Do 6fσ and 6hσ cross in MgH¹²⁺?

An electron in ℝ³ has H = −½Δ − 12/r_A − 1/r_B in atomic units, with A and B fixed R apart. In ξ = (r_A+r_B)/R and η = (r_B−r_A)/R, the level 6fσ has axial angular momentum m = 0, 2 nodes in ξ and 3 nodes in η, and 6hσ has m = 0, no node in ξ and 5 nodes in η (the names are those of the united atom). Are their energies E(R) ever equal?

Bounds are rounded outwards (lower ones down, upper ones up). The column "apart by at least" and the percentage come from the printed bounds.

6fσ starts from charge 13's 6f as −169/72 − 0.05961R². 3sσ, 4pσ, 5dσ and 6fσ never cross, so at large R they end at −8 (n = 3 on A), −9/2 (n = 4 on A), −72/25 (n = 5 on A) and −2 (n = 6 on A), 6fσ with parabolic numbers n₁ = 2, n₂ = 3. There it is about −2 − 1/R − 3/(4R²).
6hσ starts from charge 13's 6h as −169/72 − 0.01459R². The levels 1sσ, 2pσ, … differ only in η nodes and never cross. At large R the first 5 go to A's n = 1 to 5, so 6hσ ends at −2 on A, with n = 6 and parabolic numbers n₁ = 0, n₂ = 5. There it is about −2 − 1/R − 15/(4R²).
These series put 6fσ lower at small R and 6hσ lower at large R.

With E = −2p²/R², 2r_Ar_B(H−E) is the sum of X = −∂(ξ²−1)∂ + p²(ξ²−1) − 13Rξ on ξ > 1 and Y = −∂(1−η²)∂ + p²(1−η²) − 11Rη on |η| < 1. 6fσ pairs X's third eigenvalue α with Y's fourth β, and 6hσ the lowest with the sixth. As α + β grows with p and vanishes at the level, a level is above a trial energy exactly when its α + β > 0 there. On Laguerre and Legendre series, X and Y are diagonal plus a sum of squares. Dropping the squares beyond a cut gives exact floors under α and β, and zeroing the coefficients beyond it gives ceilings.
At R = 1.5 and p = 1.65, 6fσ has α ≤ −16.8 and β ≤ 16.5, so α + β ≤ −0.3; 6hσ has α ≥ −32.1 and β ≥ 32.5, so α + β ≥ 0.4. So 6fσ < −2(1.65/1.5)² < 6hσ.
At R = 2.5 and p = 2.75, 6fσ has α ≥ −20.7 and β ≥ 21.7, so α + β ≥ 1; 6hσ has α ≤ −37.6 and β ≤ 37.0, so α + β ≤ −0.6. So 6hσ < −2(2.75/2.5)² < 6fσ.
Hence they cross between 1.5 and 2.5. At 2.5, cuts at N Laguerre and L Legendre terms give:
N | L | 6hσ | 6fσ | apart by at least | time
4 | 7 | [−4.18, −2.20] | [−2.52, −2.22] | overlap | 10 ms
4 | 9 | [−2.58, −2.46] | [−2.39, −2.28] | 0.07 | 10 ms
5 | 11 | [−2.485, −2.483] | [−2.347, −2.343] | 0.136 | 10 ms

Bisecting [1.5, 2.5], with cuts that enclose each level to 1/30 of their difference before rounding:
R | 6fσ | 6hσ | lower | N, L (each the larger of the two levels')
2 | [−2.403, −2.402] | [−2.421, −2.420] | 6hσ | 6, 11
1.8 | [−2.430, −2.428] | [−2.404, −2.403] | 6fσ | 6, 11
1.9 | [−2.4158, −2.4156] | [−2.4119, −2.4117] | 6fσ | 6, 11
1.95 | [−2.4094, −2.4092] | [−2.4163, −2.4161] | 6hσ | 6, 11
1.92 | [−2.41314, −2.41313] | [−2.41348, −2.41347] | 6hσ | 6, 12
1.91 | [−2.4145, −2.4144] | [−2.4127, −2.4126] | 6fσ | 6, 12
1.915 | [−2.41378, −2.41377] | [−2.41305, −2.41304] | 6fσ | 6, 12
A crossing lies in [1.915, 1.92], a range of 0.26%. The product RE falls as R grows, by the virial theorem, so the energy there is between 1.92×(−2.4132)/1.915 ≥ −2.420 and 1.915×(−2.4137)/1.92 ≤ −2.407, using long cuts for 6fσ's floor at 1.92 and its ceiling at 1.915.

There, uncertified, 6fσ has kinetic energy 2.17, ⟨ξ⟩ = 2.09 and ⟨η⟩ = −0.25 in its eigenfunctions of X and Y, and 6hσ has 2.58, 2.53 and −0.19, so the slopes differ by 0.41/1.92 ≈ 0.21. Both have m = 0, yet the non-crossing rule fails, because α is a further conserved quantity: about −18.7 for 6fσ and −34.1 for 6hσ.

Since RE falls, on a stretch [x, y] the difference 6fσ − 6hσ is at least (y × 6fσ's floor at y − x × 6hσ's ceiling at x)/y:
on [4, 5], (4×2.77 − 5×2.2)/5 ≥ 0.0160;
on [3.47, 4], (3.47×2.68 − 4×2.25)/4 ≥ 0.0749;
on [3.13, 3.47], (3.13×2.61 − 3.47×2.27)/3.47 ≥ 0.0842;
on [2.89, 3.13], (2.89×2.55 − 3.13×2.3)/3.13 ≥ 0.0544;
on [2.72, 2.89], (2.72×2.52 − 2.89×2.32)/2.89 ≥ 0.0517;
on [2.58, 2.72], (2.58×2.49 − 2.72×2.33)/2.72 ≥ 0.0318;
on [2.5, 2.58], (2.5×2.48 − 2.58×2.34)/2.58 ≥ 0.0631.
That excludes a crossing from 2.5 to 5.